What an optimal P, Q and G certificate looks like

Example 1: fluoramine with its N–F bond stretched to 2.00 Å, in 6-31G*

Fluoramine (FH₂N, SMILES NF), with its N–F bond stretched from 1.40 to 2.00 Å. Its nuclei are fixed at these points, in Å:
N −0.96 0.165 0
F 1.028 −0.051 0
H3 −1.266 −0.348 −0.83
H4 −1.266 −0.348 0.83
We keep 14 electrons in 30 localized RHF/6-31G* orbitals, and freeze 4 core electrons. Filled in Hartree–Fock: 1 = sp(N), 2 = σ(N–F), 3 = σ(N–H3), 4 = σ(N–H4), 5 = s(F), 6 = pz(F), 7 = p(F). Empty: 8 = σ*(N–F), 9 = σ*(N–H3), 10 = σ*(N–H4). Outer (empty, and beyond the valence shells): 11–19 = s, px, py, pz, dxy, dyz, dz², dxz, dx²−y² on N; 20–28 = s, px, py, pz, dxy, dyz, dz², dxz, dx²−y² on F; 29 = s on H3; 30 = s on H4.

H is the Hamiltonian in these orbitals, defined by its integrals rounded to doubles, and E₀ is its lowest singlet energy, in this finite basis and not the continuum. Energies are in millihartree, measured from the Hartree–Fock energy, rounded to −154.84271 hartree. Hartree–Fock means the solution that our iterations reach, which need not be the lowest. Bounds are proved, rounding errors included, and other numbers are only computed. The bounds are rounded outwards, and the windows between them come from the printed numbers. A solve can stop short of its optimum, usually by under 0.1 millihartree, so two solves of the same program can differ slightly.

A lower bound L comes from a semidefinite program that writes H − L as a sum of squares, plus terms that vanish at this electron number and spin. The P, Q and G conditions supply the squares O†O in which O is a sum of terms a_p a_q (P), of terms a†_p a†_q (Q), or of terms a†_p a_q and a constant (G).

An upper bound comes from a trial state, for which we try two or more choices of orbitals and starting point, suggested by a rough solve of a larger program that also has squares of cubic operators, and keep the most promising. Apart from the bound, we compute the state's second-order perturbation correction, from a random sample of its terms if there are too many to sum.

A selected-CI trial state of about 1 million determinants in localized orbitals gives E₀ ≤ −403.6, and second-order perturbation theory would lower its energy by 2.4. P, Q and G give E₀ ≥ −500.1, so the window between the bounds is 96.5 wide.

Each condition splits into blocks by the spin of O. Singlet P has the terms b(p,q) = (a_p↑ a_q↓ + a_q↑ a_p↓)/√2 and b(p,p) = a_p↑ a_p↓, and singlet Q has their adjoints. Singlet G has e(p,q) = (a†_p↑ a_q↑ + a†_p↓ a_q↓)/√2. For a triplet block we show one spin component, which carries the weight of all three. Every term of G has its Hartree–Fock mean subtracted. A block's weight is the sum of its squared coefficients, its rank counts its orthogonal squares that weigh over 1 millihartree, and its slack is the mean of its squares in the trial state. The slacks add up to the window, apart from rounding. A spin multiplet of squares counts once in the rank, and in full in the weight.
block | rank | weight | slack
singlet P | 264 | 29000 | 15.28
triplet P | 207 | 71000 | 14.10
singlet Q | 22 | 2700 | 7.57
triplet Q | 5 | 300 | 1.14
singlet G | 157 | 52000 | 40.51
triplet G | 102 | 25000 | 17.85

Let Z be a block's Gram matrix, so that its squares sum to Σ Z_AB A†B over its terms A and B. A term's weight is Z_AA. Completing the square on A splits off Z_AA O†O, with O = Σ_B (Z_AB/Z_AA) B. The bound is tight only if O nearly annihilates the ground state. If Hartree–Fock dominates that state, O is built mostly of terms that annihilate Hartree–Fock, and uses the other terms X to cancel what correlation leaves. If X is nearly orthogonal to the rest of those, its best coefficient is about −Σ_B c_B ⟨X†B⟩/⟨X†X⟩, where the c_B are the coefficients of the terms that annihilate Hartree–Fock. Below, means are in the trial state, in thousandths.

Singlet P. Here are some of its heaviest terms.
term | orbitals | weight
b(17,17) | outer dz²(N) | 390
b(16,16) | outer dyz(N) | 390
b(18,18) | outer dxz(N) | 340
b(25,25) | outer dyz(F) | 320
b(19,19) | outer dx²−y²(N) | 310
b(19,17) | outer dx²−y²(N) and outer dz²(N) | 310
b(21,20) | outer px(F) and outer s(F) | 300
b(26,26) | outer dz²(F) | 300

Complete the square on b(17,17). The largest term of O that doesn't annihilate Hartree–Fock is X = b(1,1), for sp(N), with ⟨X†X⟩ = 961. The largest that do are these.
term B | orbitals | coefficient | ⟨B†B⟩ | ⟨X†B⟩
b(17,17) | outer dz²(N) | 1.00 | 0.51 | −11
b(16,16) | outer dyz(N) | 0.68 | 0.50 | −15
b(18,18) | outer dxz(N) | 0.60 | 0.35 | −6
b(16,10) | outer dyz(N) and σ*(N–H4) | 0.15 | 0.46 | −18
b(16,9) | outer dyz(N) and σ*(N–H3) | −0.15 | 0.46 | 18
b(15,15) | outer dxy(N) | 0.14 | 0.47 | −17
These suggest −(−1.00·11 − 0.68·15 − 0.60·6 − 0.15·18 − 0.15·18 − 0.14·17)/961 = 0.034 for the coefficient of X, and the certificate has 0.076.
With only the terms that annihilate Hartree–Fock, ⟨O†O⟩ would be 6.9. With all its terms it is 3.7.

Complete the square on b(19,19). The largest term of O that doesn't annihilate Hartree–Fock is X = b(1,1), for sp(N), with ⟨X†X⟩ = 961. The largest that do are these.
term B | orbitals | coefficient | ⟨B†B⟩ | ⟨X†B⟩
b(19,19) | outer dx²−y²(N) | 1.00 | 0.48 | −18
b(15,15) | outer dxy(N) | 0.90 | 0.47 | −17
b(16,16) | outer dyz(N) | 0.39 | 0.50 | −15
b(18,18) | outer dxz(N) | 0.31 | 0.35 | −6
b(17,17) | outer dz²(N) | 0.17 | 0.51 | −11
These suggest −(−1.00·18 − 0.90·17 − 0.39·15 − 0.31·6 − 0.17·11)/961 = 0.045 for the coefficient of X, and the certificate has 0.106.
With only the terms that annihilate Hartree–Fock, ⟨O†O⟩ would be 8.2. With all its terms it is 4.9.

Triplet P. Here are some of its heaviest terms.
term | orbitals | weight
a26↑ a6↑ | outer dz²(F) and pz(F) | 1500
a27↑ a6↑ | outer dxz(F) and pz(F) | 1300
a25↑ a6↑ | outer dyz(F) and pz(F) | 1300
a24↑ a7↑ | outer dxy(F) and p(F) | 1300
a23↑ a6↑ | outer pz(F) and pz(F) | 1300
a22↑ a7↑ | outer py(F) and p(F) | 1300
a28↑ a7↑ | outer dx²−y²(F) and p(F) | 1300
a30↑ a4↑ | outer s(H4) and σ(N–H4) | 1100

Complete the square on a26↑ a6↑. Its largest terms are these.
term B | orbitals | coefficient | ⟨B†B⟩
a26↑ a6↑ | outer dz²(F) and pz(F) | 1.00 | 0.54
a25↑ a7↑ | outer dyz(F) and p(F) | −0.57 | 0.73
a27↑ a2↑ | outer dxz(F) and σ(N–F) | 0.45 | 1.2
a27↑ a8↑ | outer dxz(F) and σ*(N–F) | −0.18 | 0.29
a26↑ a23↑ | outer dz²(F) and outer pz(F) | 0.09 | 0.0091
a27↑ a5↑ | outer dxz(F) and s(F) | −0.05 | 1.6
a20↑ a6↑ | outer s(F) and pz(F) | −0.04 | 3.5
a27↑ a7↑ | outer dxz(F) and p(F) | −0.04 | 1.7
With only the terms that annihilate Hartree–Fock, ⟨O†O⟩ would be 0.24. With all its terms it is 0.23.

Complete the square on a28↑ a7↑. Its largest terms are these.
term B | orbitals | coefficient | ⟨B†B⟩
a28↑ a7↑ | outer dx²−y²(F) and p(F) | 1.00 | 0.93
a24↑ a2↑ | outer dxy(F) and σ(N–F) | −0.69 | 1.2
a24↑ a8↑ | outer dxy(F) and σ*(N–F) | 0.28 | 0.29
a25↑ a6↑ | outer dyz(F) and pz(F) | 0.25 | 0.73
a26↑ a7↑ | outer dz²(F) and p(F) | 0.24 | 1.3
a28↑ a22↑ | outer dx²−y²(F) and outer py(F) | 0.09 | 0.010
With only the terms that annihilate Hartree–Fock, ⟨O†O⟩ would be 0.31. With all its terms it is 0.28.

Singlet Q. Here are some of its heaviest terms.
term | orbitals | weight
b(5,5)† | s(F) | 350
b(6,5)† | pz(F) and s(F) | 250
b(7,5)† | p(F) and s(F) | 250
b(3,3)† | σ(N–H3) | 180
b(5,2)† | s(F) and σ(N–F) | 170
b(6,6)† | pz(F) | 170
b(7,7)† | p(F) | 170
b(2,2)† | σ(N–F) | 130

Complete the square on b(5,5)†. The largest term of O that doesn't annihilate Hartree–Fock is X = b(8,8)†, for σ*(N–F), with ⟨X†X⟩ = 829. The largest that do are these.
term B | orbitals | coefficient | ⟨B†B⟩ | ⟨X†B⟩
b(5,5)† | s(F) | 1.00 | 1.6 | −15
b(6,6)† | pz(F) | 0.45 | 3.9 | −10
b(7,7)† | p(F) | 0.43 | 3.9 | −11
b(2,2)† | σ(N–F) | 0.19 | 100.9 | −275
b(8,2)† | σ*(N–F) and σ(N–F) | −0.17 | 49.5 | −153
These suggest −(−1.00·15 − 0.45·10 − 0.43·11 − 0.19·275 + 0.17·153)/829 = 0.061 for the coefficient of X, and the certificate has 0.082.
With only the terms that annihilate Hartree–Fock, ⟨O†O⟩ would be 10.1. With all its terms it is 5.5.

Triplet Q. Here are some of its heaviest terms.
term | orbitals | weight
a†8↑ a†2↑ | σ*(N–F) and σ(N–F) | 92
a†7↑ a†2↑ | p(F) and σ(N–F) | 59
a†6↑ a†2↑ | pz(F) and σ(N–F) | 54
a†7↑ a†6↑ | p(F) and pz(F) | 40

Complete the square on a†8↑ a†2↑. The largest term of O that doesn't annihilate Hartree–Fock is X = a†21↑ a†8↑, for outer px(F) and σ*(N–F), with ⟨X†X⟩ = 855. The largest that do are these.
term B | orbitals | coefficient | ⟨B†B⟩ | ⟨X†B⟩
a†8↑ a†2↑ | σ*(N–F) and σ(N–F) | 1.00 | 12.8 | 28
a†10↑ a†4↑ | σ*(N–H4) and σ(N–H4) | 0.23 | 6.6 | 0
a†9↑ a†3↑ | σ*(N–H3) and σ(N–H3) | 0.23 | 6.6 | 0
a†20↑ a†5↑ | outer s(F) and s(F) | 0.19 | 6.4 | 0
a†5↑ a†2↑ | s(F) and σ(N–F) | −0.18 | 0.97 | 0
a†28↑ a†5↑ | outer dx²−y²(F) and s(F) | −0.18 | 9.1 | 0
a†2↑ a†1↑ | σ(N–F) and sp(N) | −0.17 | 3.1 | 5
a†26↑ a†5↑ | outer dz²(F) and s(F) | 0.10 | 9.2 | 0
These suggest −(1.00·28 − 0.17·5)/855 = −0.032 for the coefficient of X, and the certificate has −0.032.
With only the terms that annihilate Hartree–Fock, ⟨O†O⟩ would be 11.5. With all its terms it is 9.7.

Singlet G. Here are some of its heaviest terms.
term | orbitals | weight
e(5,20) | outer s(F) → s(F) | 940
e(6,23) | outer pz(F) → pz(F) | 930
e(7,22) | outer py(F) → p(F) | 920
e(6,26) | outer dz²(F) → pz(F) | 880
e(6,27) | outer dxz(F) → pz(F) | 780
e(7,24) | outer dxy(F) → p(F) | 770
e(6,25) | outer dyz(F) → pz(F) | 760
e(7,25) | outer dyz(F) → p(F) | 760

Complete the square on e(5,20). The largest term of O that doesn't annihilate Hartree–Fock is X = e(22,7), for p(F) → outer py(F), with ⟨X†X⟩ = 992. The largest that do are these.
term B | orbitals | coefficient | ⟨B†B⟩ | ⟨X†B⟩
e(5,20) | outer s(F) → s(F) | 1.00 | 5.1 | −39
e(6,23) | outer pz(F) → pz(F) | 0.59 | 10.7 | −58
e(7,22) | outer py(F) → p(F) | 0.58 | 10.6 | −46
e(2,21) | outer px(F) → σ(N–F) | −0.46 | 6.1 | 33
e(8,21) | outer px(F) → σ*(N–F) | 0.27 | 5.6 | −2
e(7,7) | p(F) | −0.20 | 15.0 | 5
e(6,6) | pz(F) | −0.20 | 14.9 | 0
e(2,8) | σ*(N–F) → σ(N–F) | 0.16 | 141.9 | −39
These suggest −(−1.00·39 − 0.59·58 − 0.58·46 − 0.46·33 − 0.27·2 − 0.20·5 − 0.16·39)/992 = 0.124 for the coefficient of X, and the certificate has 0.136.
With only the terms that annihilate Hartree–Fock, ⟨O†O⟩ would be 62.1. With all its terms it is 1.7.

Complete the square on e(6,26). The largest term of O that doesn't annihilate Hartree–Fock is X = e(26,6), for pz(F) → outer dz²(F), with ⟨X†X⟩ = 989. The largest that do are these.
term B | orbitals | coefficient | ⟨B†B⟩ | ⟨X†B⟩
e(6,26) | outer dz²(F) → pz(F) | 1.00 | 2.0 | −22
e(7,25) | outer dyz(F) → p(F) | 0.86 | 1.6 | −29
e(2,27) | outer dxz(F) → σ(N–F) | −0.65 | 1.1 | 20
e(8,27) | outer dxz(F) → σ*(N–F) | 0.26 | 1.9 | 0
e(5,6) | pz(F) → s(F) | 0.25 | 10.0 | 0
These suggest −(−1.00·22 − 0.86·29 − 0.65·20)/989 = 0.061 for the coefficient of X, and the certificate has 0.075.
With only the terms that annihilate Hartree–Fock, ⟨O†O⟩ would be 10.3. With all its terms it is 1.0.

Triplet G. Here are some of its heaviest terms.
term | orbitals | weight
a†4↓ a30↑ | outer s(H4) → σ(N–H4) | 700
a†6↓ a26↑ | outer dz²(F) → pz(F) | 560
a†6↓ a27↑ | outer dxz(F) → pz(F) | 540
a†6↓ a25↑ | outer dyz(F) → pz(F) | 540
a†7↓ a24↑ | outer dxy(F) → p(F) | 530
a†7↓ a25↑ | outer dyz(F) → p(F) | 530
a†7↓ a28↑ | outer dx²−y²(F) → p(F) | 450
a†1↓ a15↑ | outer dxy(N) → sp(N) | 430

Complete the square on a†4↓ a30↑. The largest term of O that doesn't annihilate Hartree–Fock is X = a†10↓ a4↑, for σ(N–H4) → σ*(N–H4), with ⟨X†X⟩ = 977. The largest that do are these.
term B | orbitals | coefficient | ⟨B†B⟩ | ⟨X†B⟩
a†4↓ a30↑ | outer s(H4) → σ(N–H4) | 1.00 | 0.66 | 10
a†4↓ a10↑ | σ*(N–H4) → σ(N–H4) | 0.36 | 7.7 | 78
a†4↓ a16↑ | outer dyz(N) → σ(N–H4) | −0.21 | 0.38 | −6
a†4↓ a17↑ | outer dz²(N) → σ(N–H4) | 0.17 | 0.39 | 2
a†4↓ a13↑ | outer py(N) → σ(N–H4) | −0.13 | 0.90 | 6
These suggest −(1.00·10 + 0.36·78 + 0.21·6 + 0.17·2 − 0.13·6)/977 = −0.040 for the coefficient of X, and the certificate has −0.046.
With only the terms that annihilate Hartree–Fock, ⟨O†O⟩ would be 2.2. With all its terms it is 0.21.

Complete the square on a†7↓ a24↑. The largest term of O that doesn't annihilate Hartree–Fock is X = a†8↓ a5↑, for s(F) → σ*(N–F), with ⟨X†X⟩ = 853. The largest that do are these.
term B | orbitals | coefficient | ⟨B†B⟩ | ⟨X†B⟩
a†7↓ a24↑ | outer dxy(F) → p(F) | 1.00 | 0.52 | 7
a†2↓ a28↑ | outer dx²−y²(F) → σ(N–F) | −0.76 | 0.39 | −7
a†6↓ a27↑ | outer dxz(F) → pz(F) | 0.69 | 0.52 | 7
a†8↓ a28↑ | outer dx²−y²(F) → σ*(N–F) | 0.33 | 1.3 | −1
a†5↓ a21↑ | outer px(F) → s(F) | −0.25 | 0.57 | −7
These suggest −(1.00·7 + 0.76·7 + 0.69·7 − 0.33·1 + 0.25·7)/853 = −0.022 for the coefficient of X, and the certificate has −0.056.
With only the terms that annihilate Hartree–Fock, ⟨O†O⟩ would be 2.0. With all its terms it is 2.3.

Example 2: aminocarbene with the three bonds at N each 8° out of plane, in 6-31G*

The definitions and methods carry over from above, with every symbol now referring to this example.

Aminocarbene (CH₃N, SMILES [CH]N), with the three bonds at N each 8° out of plane. Its nuclei are fixed at these points, in Å:
C −0.015 −0.189 0.75
N 0.054 0.028 −0.525
H3 −0.019 0.777 1.295
H4 −0.13 0.926 −0.985
H5 −0.142 −0.759 −1.133
We keep 12 electrons in 32 localized RHF/6-31G* orbitals, and freeze 4 core electrons. Filled in Hartree–Fock: 1 = sp(C), 2 = σ(C–N), 3 = π(C–N), 4 = σ(C–H3), 5 = σ(N–H4), 6 = σ(N–H5). Empty: 7 = σ*(C–N), 8 = π*(C–N), 9 = σ*(C–H3), 10 = σ*(N–H4), 11 = σ*(N–H5). Outer (empty, and beyond the valence shells): 12–20 = s, px, py, pz, dxy, dyz, dz², dxz, dx²−y² on C; 21–29 = s, px, py, pz, dxy, dyz, dz², dxz, dx²−y² on N; 30 = s on H3; 31 = s on H4; 32 = s on H5.

Energies are in millihartree, measured from the Hartree–Fock energy, rounded to −93.96882 hartree.

A selected-CI trial state of about 1 million determinants in localized orbitals gives E₀ ≤ −301.0, and second-order perturbation theory would lower its energy by 4.2. P, Q and G give E₀ ≥ −394.2, so the window between the bounds is 93.2 wide.

block | rank | weight | slack
singlet P | 357 | 44000 | 15.98
triplet P | 285 | 80000 | 12.49
singlet Q | 12 | 1300 | 4.23
triplet Q | 1 | 52 | 0.36
singlet G | 160 | 51000 | 43.42
triplet G | 97 | 25000 | 16.60

Singlet P. Here are some of its heaviest terms.
term | orbitals | weight
b(26,26) | outer dyz(N) | 400
b(18,18) | outer dz²(C) | 400
b(27,27) | outer dz²(N) | 390
b(16,16) | outer dxy(C) | 370
b(17,17) | outer dyz(C) | 360
b(20,20) | outer dx²−y²(C) | 360
b(19,19) | outer dxz(C) | 350
b(25,25) | outer dxy(N) | 340

Complete the square on b(26,26). The largest term of O that doesn't annihilate Hartree–Fock is X = b(6,6), for σ(N–H5), with ⟨X†X⟩ = 977. The largest that do are these.
term B | orbitals | coefficient | ⟨B†B⟩ | ⟨X†B⟩
b(26,26) | outer dyz(N) | 1.00 | 0.37 | −11
b(27,27) | outer dz²(N) | 0.62 | 0.42 | −10
b(29,27) | outer dx²−y²(N) and outer dz²(N) | 0.37 | 0.19 | −4
b(29,29) | outer dx²−y²(N) | 0.31 | 0.50 | −9
b(25,25) | outer dxy(N) | 0.28 | 0.57 | −10
These suggest −(−1.00·11 − 0.62·10 − 0.37·4 − 0.31·9 − 0.28·10)/977 = 0.025 for the coefficient of X, and the certificate has 0.068.
With only the terms that annihilate Hartree–Fock, ⟨O†O⟩ would be 5.4. With all its terms it is 2.8.

Complete the square on b(20,20). The largest term of O that doesn't annihilate Hartree–Fock is X = b(1,1), for sp(C), with ⟨X†X⟩ = 963. The largest that do are these.
term B | orbitals | coefficient | ⟨B†B⟩ | ⟨X†B⟩
b(20,20) | outer dx²−y²(C) | 1.00 | 0.31 | −13
b(16,16) | outer dxy(C) | 0.59 | 0.34 | −14
b(17,17) | outer dyz(C) | 0.27 | 0.38 | −14
b(19,19) | outer dxz(C) | 0.26 | 0.20 | −7
b(8,8) | π*(C–N) | 0.17 | 19.8 | −95
b(18,18) | outer dz²(C) | 0.15 | 0.24 | −9
b(9,9) | σ*(C–H3) | 0.14 | 8.1 | −24
These suggest −(−1.00·13 − 0.59·14 − 0.27·14 − 0.26·7 − 0.17·95 − 0.15·9 − 0.14·24)/963 = 0.050 for the coefficient of X, and the certificate has 0.089.
With only the terms that annihilate Hartree–Fock, ⟨O†O⟩ would be 5.8. With all its terms it is 2.0.

Triplet P. Here are some of its heaviest terms.
term | orbitals | weight
a17↑ a1↑ | outer dyz(C) and sp(C) | 1200
a20↑ a1↑ | outer dx²−y²(C) and sp(C) | 1200
a30↑ a4↑ | outer s(H3) and σ(C–H3) | 1100
a16↑ a1↑ | outer dxy(C) and sp(C) | 1100
a18↑ a1↑ | outer dz²(C) and sp(C) | 1100
a18↑ a2↑ | outer dz²(C) and σ(C–N) | 970
a19↑ a1↑ | outer dxz(C) and sp(C) | 960
a32↑ a6↑ | outer s(H5) and σ(N–H5) | 930

Complete the square on a17↑ a1↑. Its largest terms are these.
term B | orbitals | coefficient | ⟨B†B⟩
a17↑ a1↑ | outer dyz(C) and sp(C) | 1.00 | 0.91
a20↑ a2↑ | outer dx²−y²(C) and σ(C–N) | −0.29 | 1.3
a18↑ a4↑ | outer dz²(C) and σ(C–H3) | 0.27 | 0.96
a15↑ a1↑ | outer pz(C) and sp(C) | 0.23 | 0.82
a20↑ a4↑ | outer dx²−y²(C) and σ(C–H3) | 0.19 | 0.90
a12↑ a1↑ | outer s(C) and sp(C) | 0.14 | 0.58
With only the terms that annihilate Hartree–Fock, ⟨O†O⟩ would be 0.37. With all its terms it is 0.36.

Complete the square on a18↑ a1↑. The largest term of O that doesn't annihilate Hartree–Fock is X = a2↑ a1↑, for σ(C–N) and sp(C), with ⟨X†X⟩ = 957. The largest that do are these.
term B | orbitals | coefficient | ⟨B†B⟩ | ⟨X†B⟩
a18↑ a1↑ | outer dz²(C) and sp(C) | 1.00 | 0.77 | −3
a17↑ a2↑ | outer dyz(C) and σ(C–N) | 0.29 | 1.3 | −2
a17↑ a4↑ | outer dyz(C) and σ(C–H3) | −0.27 | 1.1 | 0
a15↑ a1↑ | outer pz(C) and sp(C) | −0.22 | 0.82 | 0
a20↑ a4↑ | outer dx²−y²(C) and σ(C–H3) | −0.22 | 0.90 | 0
a15↑ a4↑ | outer pz(C) and σ(C–H3) | −0.18 | 1.6 | 0
These suggest −(−1.00·3 − 0.29·2)/957 = 0.004 for the coefficient of X, and the certificate has 0.006.
With only the terms that annihilate Hartree–Fock, ⟨O†O⟩ would be 0.32. With all its terms it is 0.31.

Singlet Q. Here are some of its heaviest terms.
term | orbitals | weight
b(6,6)† | σ(N–H5) | 230
b(5,5)† | σ(N–H4) | 210
b(2,2)† | σ(C–N) | 210
b(4,4)† | σ(C–H3) | 160
b(3,3)† | π(C–N) | 110
b(3,2)† | π(C–N) and σ(C–N) | 100
b(1,1)† | sp(C) | 100
b(6,3)† | σ(N–H5) and π(C–N) | 33

Complete the square on b(6,6)†. The largest term of O that doesn't annihilate Hartree–Fock is X = b(11,11)†, for σ*(N–H5), with ⟨X†X⟩ = 983. The largest that do are these.
term B | orbitals | coefficient | ⟨B†B⟩ | ⟨X†B⟩
b(6,6)† | σ(N–H5) | 1.00 | 8.7 | −76
b(3,3)† | π(C–N) | 0.13 | 14.2 | −10
b(2,2)† | σ(C–N) | 0.09 | 5.0 | −8
b(5,5)† | σ(N–H4) | 0.09 | 9.0 | −8
b(6,2)† | σ(N–H5) and σ(C–N) | 0.07 | 1.7 | 8
b(6,1)† | σ(N–H5) and sp(C) | −0.07 | 0.81 | 7
b(6,3)† | σ(N–H5) and π(C–N) | 0.06 | 3.7 | −2
These suggest −(−1.00·76 − 0.13·10 − 0.09·8 − 0.09·8 + 0.07·8 − 0.07·7 − 0.06·2)/983 = 0.080 for the coefficient of X, and the certificate has 0.102.
With only the terms that annihilate Hartree–Fock, ⟨O†O⟩ would be 10.7. With all its terms it is 2.8.

Triplet Q. Here are some of its heaviest terms.
term | orbitals | weight
a†8↑ a†3↑ | π*(C–N) and π(C–N) | 23

Complete the square on a†8↑ a†3↑. The largest term of O that doesn't annihilate Hartree–Fock is X = a†22↑ a†8↑, for outer px(N) and π*(C–N), with ⟨X†X⟩ = 962. The largest that do are these.
term B | orbitals | coefficient | ⟨B†B⟩ | ⟨X†B⟩
a†8↑ a†3↑ | π*(C–N) and π(C–N) | 1.00 | 12.5 | −14
a†10↑ a†5↑ | σ*(N–H4) and σ(N–H4) | −0.61 | 6.5 | 0
a†7↑ a†2↑ | σ*(C–N) and σ(C–N) | 0.55 | 7.6 | 0
a†11↑ a†6↑ | σ*(N–H5) and σ(N–H5) | −0.53 | 6.6 | 0
a†9↑ a†4↑ | σ*(C–H3) and σ(C–H3) | 0.28 | 7.0 | 0
a†22↑ a†3↑ | outer px(N) and π(C–N) | 0.12 | 27.1 | −39
These suggest −(−1.00·14 − 0.12·39)/962 = 0.019 for the coefficient of X, and the certificate has 0.026.
With only the terms that annihilate Hartree–Fock, ⟨O†O⟩ would be 16.1. With all its terms it is 15.7.

Singlet G. Here are some of its heaviest terms.
term | orbitals | weight
e(2,18) | outer dz²(C) → σ(C–N) | 700
e(2,7) | σ*(C–N) → σ(C–N) | 690
e(2,27) | outer dz²(N) → σ(C–N) | 630
e(3,28) | outer dxz(N) → π(C–N) | 620
e(6,11) | σ*(N–H5) → σ(N–H5) | 600
e(4,30) | outer s(H3) → σ(C–H3) | 600
e(5,10) | σ*(N–H4) → σ(N–H4) | 590
e(3,25) | outer dxy(N) → π(C–N) | 580

Complete the square on e(2,18). The largest term of O that doesn't annihilate Hartree–Fock is X = e(7,2), for σ(C–N) → σ*(C–N), with ⟨X†X⟩ = 984. The largest that do are these.
term B | orbitals | coefficient | ⟨B†B⟩ | ⟨X†B⟩
e(2,18) | outer dz²(C) → σ(C–N) | 1.00 | 0.79 | −7
e(2,7) | σ*(C–N) → σ(C–N) | 0.48 | 12.0 | −48
e(3,19) | outer dxz(C) → π(C–N) | −0.33 | 0.77 | 9
e(1,17) | outer dyz(C) → sp(C) | 0.30 | 1.1 | 2
e(4,17) | outer dyz(C) → σ(C–H3) | −0.23 | 1.0 | −6
e(8,19) | outer dxz(C) → π*(C–N) | −0.17 | 1.9 | 0
These suggest −(−1.00·7 − 0.48·48 − 0.33·9 + 0.30·2 + 0.23·6)/984 = 0.032 for the coefficient of X, and the certificate has 0.051.
With only the terms that annihilate Hartree–Fock, ⟨O†O⟩ would be 9.9. With all its terms it is 1.3.

Complete the square on e(4,30). The largest term of O that doesn't annihilate Hartree–Fock is X = e(30,4), for σ(C–H3) → outer s(H3), with ⟨X†X⟩ = 984. The largest that do are these.
term B | orbitals | coefficient | ⟨B†B⟩ | ⟨X†B⟩
e(4,30) | outer s(H3) → σ(C–H3) | 1.00 | 1.7 | −28
e(4,9) | σ*(C–H3) → σ(C–H3) | 0.38 | 11.2 | −4
e(4,4) | σ(C–H3) | −0.19 | 27.0 | −3
e(9,9) | σ*(C–H3) | −0.14 | 20.4 | 0
e(1,17) | outer dyz(C) → sp(C) | −0.14 | 1.1 | 2
e(9,30) | outer s(H3) → σ*(C–H3) | −0.12 | 1.5 | 0
e(1,30) | outer s(H3) → sp(C) | −0.12 | 0.16 | 4
e(1,9) | σ*(C–H3) → sp(C) | −0.10 | 2.9 | 5
These suggest −(−1.00·28 − 0.38·4 + 0.19·3 − 0.14·2 − 0.12·4 − 0.10·5)/984 = 0.031 for the coefficient of X, and the certificate has 0.041.
With only the terms that annihilate Hartree–Fock, ⟨O†O⟩ would be 3.5. With all its terms it is 0.51.

Triplet G. Here are some of its heaviest terms.
term | orbitals | weight
a†6↓ a32↑ | outer s(H5) → σ(N–H5) | 640
a†5↓ a31↑ | outer s(H4) → σ(N–H4) | 620
a†4↓ a30↑ | outer s(H3) → σ(C–H3) | 610
a†2↓ a18↑ | outer dz²(C) → σ(C–N) | 410
a†1↓ a17↑ | outer dyz(C) → sp(C) | 400
a†3↓ a28↑ | outer dxz(N) → π(C–N) | 380
a†1↓ a20↑ | outer dx²−y²(C) → sp(C) | 360
a†2↓ a27↑ | outer dz²(N) → σ(C–N) | 350

Complete the square on a†6↓ a32↑. The largest term of O that doesn't annihilate Hartree–Fock is X = a†11↓ a6↑, for σ(N–H5) → σ*(N–H5), with ⟨X†X⟩ = 979. The largest that do are these.
term B | orbitals | coefficient | ⟨B†B⟩ | ⟨X†B⟩
a†6↓ a32↑ | outer s(H5) → σ(N–H5) | 1.00 | 0.64 | 10
a†6↓ a11↑ | σ*(N–H5) → σ(N–H5) | 0.39 | 7.0 | 76
a†6↓ a23↑ | outer py(N) → σ(N–H5) | −0.23 | 0.24 | 6
a†6↓ a29↑ | outer dx²−y²(N) → σ(N–H5) | −0.20 | 0.36 | −2
a†6↓ a26↑ | outer dyz(N) → σ(N–H5) | 0.18 | 0.38 | 5
a†6↓ a21↑ | outer s(N) → σ(N–H5) | 0.15 | 0.19 | −5
These suggest −(1.00·10 + 0.39·76 − 0.23·6 + 0.20·2 + 0.18·5 − 0.15·5)/979 = −0.040 for the coefficient of X, and the certificate has −0.047.
With only the terms that annihilate Hartree–Fock, ⟨O†O⟩ would be 2.4. With all its terms it is 0.29.

Complete the square on a†1↓ a17↑. The largest term of O that doesn't annihilate Hartree–Fock is X = a†7↓ a1↑, for sp(C) → σ*(C–N), with ⟨X†X⟩ = 961. The largest that do are these.
term B | orbitals | coefficient | ⟨B†B⟩ | ⟨X†B⟩
a†1↓ a17↑ | outer dyz(C) → sp(C) | 1.00 | 0.64 | 10
a†2↓ a18↑ | outer dz²(C) → σ(C–N) | 0.40 | 0.23 | 0
a†3↓ a19↑ | outer dxz(C) → π(C–N) | −0.34 | 0.23 | −1
a†4↓ a18↑ | outer dz²(C) → σ(C–H3) | −0.31 | 0.22 | −3
a†4↓ a17↑ | outer dyz(C) → σ(C–H3) | −0.19 | 0.36 | 3
These suggest −(1.00·10 + 0.34·1 + 0.31·3 − 0.19·3)/961 = −0.011 for the coefficient of X, and the certificate has −0.027.
With only the terms that annihilate Hartree–Fock, ⟨O†O⟩ would be 1.9. With all its terms it is 0.55.